Local energies of the spin-½ XXZ J₁–J₂ chain

Each site n ∈ ℤ has a spin Sₙ of length ½ (ħ = 1), and

H = Σₙ [−(SˣₙSˣₙ₊₁ + SʸₙSʸₙ₊₁) − 3 SᶻₙSᶻₙ₊₁ + SˣₙSˣₙ₊₂ + SʸₙSʸₙ₊₂ + 3 SᶻₙSᶻₙ₊₂].

Bound the ground-state energy per site, e, by Barta's inequality with Jastrow functions.

Bounds are rounded outwards (lower ones down, upper ones up). Gaps come from the printed bounds.

No pattern of turns by π about z, repeating every one or two sites, makes all off-diagonal elements negative. So replace each by minus its size, which gives an energy e′ ≤ e. The gaps below include e − e′. The ground state is then nonnegative, so for any ψ > 0, e′ is an average of the local energy Hψ/ψ per site over configurations, and at least its minimum.

For ψ = 1 the local energy is 0 on the repeated pattern ↑, 1 on ↑↓, −2/3 on ↑↑↓, −0.5 on ↑↑↑↓ and −1.5 on ↑↑↓↓, and a search of all patterns finds nothing lower than −1.5.

For ψ = Πₙ u^(2 SᶻₙSᶻₙ₊₁), lowering Sᶻₙ and raising Sᶻₙ₊₁ multiplies ψ by u^(−2Sᶻₙ₋₁ + 2Sᶻₙ₊₂); lowering Sᶻₙ and raising Sᶻₙ₊₂, by u^(−2Sᶻₙ₋₁ + 2Sᶻₙ₊₃) (with the values before the move).

pattern | local energy | at u = 5/3
↑ | 0 | 0.0000
↑↓ | 1.5 − 0.5u² | 0.1111
↑↑↓ | −1/3 − (1/3)u² | −1.2593
↑↑↑↓ | −0.5 | −0.5000
↑↑↓↓ | −1.25 − 0.25u⁻² | −1.3400

Each piece of the local energy depends on at most five consecutive spins, so a configuration is a path through overlapping words, and the lowest is a cycle. The table shows a few, including the lowest from a search of them all, the pattern ↑↑↓↓, so e ≥ −1.34.

For ψ = Πₙ u^(2 SᶻₙSᶻₙ₊₂), lowering Sᶻₙ and raising Sᶻₙ₊₁ multiplies ψ by u^(−2Sᶻₙ₋₂ + 2Sᶻₙ₋₁ − 2Sᶻₙ₊₂ + 2Sᶻₙ₊₃); lowering Sᶻₙ and raising Sᶻₙ₊₂, by u^(−2Sᶻₙ₋₂ + 2Sᶻₙ₊₄).

pattern | local energy | at u = 11/16
↑ | 0 | 0.0000
↑↓ | 1.5 − 0.5u⁻⁴ | −0.7381
↑↑↓ | −1/3 − (1/3)u² | −0.4909
↑↑↑↓ | −0.25 − 0.25u² | −0.3682
↑↑↓↓ | −0.75 − 0.5u² − 0.25u⁴ | −1.0422
↑↑↑↑↓↓↓↓ | −0.5 − 0.25u⁻² | −1.0289

With words of seven spins, the search finds no cycle below the pattern ↑↑↓↓, so e ≥ −1.0422.

For ψ = Πₙ u^(2 SᶻₙSᶻₙ₊₁) v^(2 SᶻₙSᶻₙ₊₂) w^(2 SᶻₙSᶻₙ₊₃), lowering Sᶻₙ and raising Sᶻₙ₊₁ multiplies ψ by u^(−2Sᶻₙ₋₁ + 2Sᶻₙ₊₂) v^(−2Sᶻₙ₋₂ + 2Sᶻₙ₋₁ − 2Sᶻₙ₊₂ + 2Sᶻₙ₊₃) w^(−2Sᶻₙ₋₃ + 2Sᶻₙ₋₂ − 2Sᶻₙ₊₃ + 2Sᶻₙ₊₄); lowering Sᶻₙ and raising Sᶻₙ₊₂, by u^(−2Sᶻₙ₋₁ + 2Sᶻₙ₊₃) v^(−2Sᶻₙ₋₂ + 2Sᶻₙ₊₄) w^(−2Sᶻₙ₋₃ + 2Sᶻₙ₋₁ − 2Sᶻₙ₊₃ + 2Sᶻₙ₊₅).

pattern | local energy | at u = 23/22, v = 5/8, w = 10/11
↑ | 0 | 0.0000
↑↓ | 1.5 − 0.5u²v⁻⁴w⁴ | −0.9462
↑↑↓ | −(1/3)(v²w⁻⁴ + u²w⁻⁴) | −0.7240
↑↑↑↓ | −0.25(w² + v²) | −0.3043
↑↑↓↓ | −0.75 − 0.25u⁻²v⁴ − 0.5v² | −0.98021
↑↑↑↑↓↓↓↓ | −0.375 − 0.25u⁻²v⁻²w² − 0.125u⁻² | −0.9733
↑↑↓↑↓↓↑↓ | 0.375 − 0.25(w⁻² + u²v⁻²w⁻²) − 0.125u²w⁻⁴ | −0.9739

With words of nine spins, the search finds no cycle below the pattern ↑↑↓↓, so e ≥ −0.9803.

A matrix-product state of bond dimension 32 gives e ≤ −0.840. Each row below optimizes one factor for every product of z components of its type and of even degree. The factors printed above were simplified, so a row of the same type can do better. A gap is the distance to −0.840 as a fraction of |e| ≈ 0.840.

products | factors | e ≥ | gap | some lowest patterns | time
pairs, distance ≤ 1 | 1 | −1.334 | 59% | ↑↑↓, ↑↑↓↓ | 0.01 s
pairs, distance ≤ 2 | 2 | −1.027 | 22% | ↑↓, ↑↑↓↓, ↑↑↑↑↓↓↓↓ | 0.01 s
pairs, distance ≤ 3 | 3 | −0.979 | 17% | ↑↓, ↑↑↓↓, ↑↑↑↑↓↓↓↓ | 0.01 s
pairs, distance ≤ 4 | 4 | −0.979 | 17% | ↑↓, ↑↑↓↓, ↑↓↑↓↑↓↓ | 0.03 s
pairs, distance ≤ 5 | 5 | −0.979 | 17% | ↑↓, ↑↑↓↓, ↑↑↑↑↓↓↓↓ | 0.08 s
pairs, distance ≤ 6 | 6 | −0.958 | 14% | ↑↓, ↑↑↓↓, ↑↑↑↑↓↓↓↓ | 0.4 s
degree ≤ 4, distance ≤ 5 | 15 | −0.940 | 12% | ↑↑↓↓, ↑↑↑↑↓↓↓↓, ↑↑↑↓↓↑↓↓ | 0.3 s
degree ≤ 4, distance ≤ 6 | 26 | −0.909 | 8.2% | ↑↓, ↑↑↓↓, ↑↑↑↓↓↓ | 2 s

So local energies and that state give −0.909 ≤ e ≤ −0.840. The lower bound comes from the optimized factors of the row “degree ≤ 4, distance ≤ 6”, by a separate certificate that is not printed. For comparison, locally translation-invariant density matrices on seven spins give e ≥ −0.899 (0.2 s). Altogether, with those density matrices, −0.899 ≤ e ≤ −0.840.